Entropy of a four-state model with anisotropic exclusions on the square lattice

Each site of the infinite square lattice is in one of the states a, b, c, d. Neighbours along x must form one of the pairs aa, ab, ac, bd, and neighbours along y may not form the pairs aa, ac, cd or dd, in either order. All allowed configurations have weight 1. Bound κ = lim Z^(1/N), where Z sums these weights on a rectangle of N sites with free boundaries. The entropy per site is ln κ.

Bounds are rounded outwards (lower ones down, upper ones up), and the gaps between them come from the printed numbers.

Let λₙ and μₙ be the growth factors of Z per row on an open strip and on a cylinder, with rows of n sites along y. Building Z column by column instead uses a matrix S that is symmetric, because the weights are mirror symmetric. Rayleigh's principle for S, with half of a strip as trial vector, gives κ^(n−m) ≥ λₙ/λₘ for odd m < n, and tr Sⁿ gives κⁿ ≤ μₙ for even n (Calkin–Wilf).

Each growth factor is the top eigenvalue of a transfer matrix T. Rows equivalent under spatial symmetry form one class, as do those joined by a slash, which continue alike. Entry (i, j) sums the weights of all rows of class j that can follow one of class i. Rows that are forbidden, or that nothing can follow, are left out.

Strip of 1, on a, b, c, d: T = [1 1 1 0; 1 0 0 1; 1 0 0 0; 0 1 0 0] has the characteristic factor x⁴ − x³ − 3x² + x + 1, so λ₁ ≈ 2.0953.
Strip of 2, on ab, ad, bb, bc, bd: T = [1 1 0 0 1; 1 0 1 1 0; 0 2 0 0 0; 0 1 0 0 0; 1 0 0 0 1] has the characteristic factor x³ − 2x² − 4x + 7, so λ₂ ≈ 2.4728. Closing it changes nothing, so μ₂ = λ₂.
Strip of 3, on aba, abb, abc, abd, ada, adb, bab, bad, bbb, bbc/cbc, bbd, bcb, bdb, cbd, dad, dbd: T = [0 0 0 0 1 2 1 0 0 0 0 0 1 0 0 0; 0 0 0 0 1 1 0 1 0 0 0 0 0 0 0 0; 0 0 0 0 1 1 0 0 0 0 0 0 0 0 0 0; 0 0 0 0 0 1 1 0 0 0 0 0 1 0 0 0; 1 2 2 0 0 0 0 0 1 3 0 0 0 0 0 0; 1 1 1 1 0 0 0 0 0 0 1 0 0 1 0 0; 1 0 0 2 0 0 0 0 0 0 0 0 0 0 1 1; 0 1 0 0 0 0 0 1 0 0 1 0 0 0 0 0; 0 0 0 0 1 0 0 0 0 0 0 0 0 0 1 0; 0 0 0 0 1 0 0 0 0 0 0 0 0 0 0 0; 0 0 0 0 0 1 0 1 0 0 0 0 0 0 0 0; 0 0 0 0 0 0 0 0 0 0 0 0 0 0 1 0; 1 0 0 2 0 0 0 0 0 0 0 0 0 0 0 1; 0 0 0 0 0 1 0 0 0 0 0 0 0 0 0 0; 0 0 0 0 0 0 1 0 1 0 0 1 0 0 0 0; 0 0 0 0 0 0 1 0 0 0 0 0 1 0 0 0] maps (167, 91, 79, 88, 180, 129, 114, 47, 58, 46, 45, 12, 102, 33, 47, 55) to (654, 356, 309, 345, 703, 503, 445, 183, 227, 180, 176, 47, 398, 129, 184, 216), so 183/47 ≤ λ₃ ≤ 216/55. Numerically, λ₃ ≈ 3.9086.
Cylinder of 3, on abb, abd, bbd: T = [0 2 0; 1 1 1; 0 2 0] has the characteristic factor x² − x − 4, so μ₃ = (1 + √17)/2 ≈ 2.5616.
Cylinder of 4, on abab, abad, abbb, abbd, abcb, abdb, adad, adbd, bbbb, bbbc/bcbc, bbbd, bcbd, bdbd: T = [1 0 0 0 0 2 1 2 0 0 0 0 1; 0 1 1 2 0 0 0 0 0 0 1 0 0; 0 1 0 0 0 0 1 1 0 0 0 0 0; 0 1 0 2 0 0 0 0 0 0 0 0 0; 0 0 0 0 0 0 1 1 0 0 0 0 0; 1 0 0 0 0 2 0 1 0 0 0 0 1; 1 0 2 0 2 0 0 0 1 3 0 0 0; 1 0 1 0 1 1 0 0 0 0 1 1 0; 0 0 0 0 0 0 2 0 0 0 0 0 0; 0 0 0 0 0 0 1 0 0 0 0 0 0; 0 1 0 0 0 0 0 1 0 0 0 0 0; 0 0 0 0 0 0 0 1 0 0 0 0 0; 1 0 0 0 0 2 0 0 0 0 0 0 1] maps (112, 14, 27, 5, 24, 88, 57, 58, 24, 12, 15, 12, 76) to (537, 66, 129, 24, 115, 422, 274, 278, 114, 57, 72, 58, 364), so 66/14 ≤ μ₄ ≤ 58/12. Numerically, μ₄ ≈ 4.7933.

Each eigenvalue lies between a Rayleigh quotient and the largest ratio (Tv)ᵢ/vᵢ of a positive vector (Collatz–Wielandt), and what follows uses those enclosures unrounded, or the exact values. The table takes the best m, and gives the least gap so far in ln κ over the entropy, Δ ≈ 0.386 per site. The time at n = 5 includes finding μ₅.
n | m | κ ≥ | κ ≤ | gap/Δ | time
2 | 1 | 1.1801 | 1.5726 | 74% | <0.01 s
3 | 1 | 1.3658 | – | 37% | <0.01 s
4 | 3 | 1.3881 | 1.4797 | 17% | <0.01 s
5 | 3 | 1.4480 | – | 5.6% | 0.01 s
6 | 3 | 1.4474 | 1.4732 | 4.5% | 0.07 s
7 | 5 | 1.4651 | – | 1.4% | 0.08 s
8 | 5 | 1.4650 | 1.4725 | 1.3% | 2 s
9 | 7 | 1.4703 | – | 0.39% | 3 s

Parity matters here: λ₃/λ₂ = 1.581 exceeds κ and μ₃^(1/3) = 1.368 is below κ. The trial vector may also weight the states a, b, c, d along each side of the strip: (3, 50, 1, 3) lifts √(λ₃/λ₁) from 1.3658 to 1.4445, and (1, 30, 6, 1) lifts √(λ₅/λ₃) from 1.4480 to 1.4692. Strips and cylinders with rows along x give 1.428 ≤ κ ≤ 1.517 up to n = 6.

Altogether 1.4703 ≤ κ ≤ 1.4725, so 0.3854 ≤ ln κ ≤ 0.3870. With activities exp(∓0.1) for state a, μ₈ gives κ ≤ 1.4320 and κ ≤ 1.5159. By convexity, with κ ≥ 1.4703, its share ρ of the sites obeys 0.263 ≤ ρ ≤ 0.306.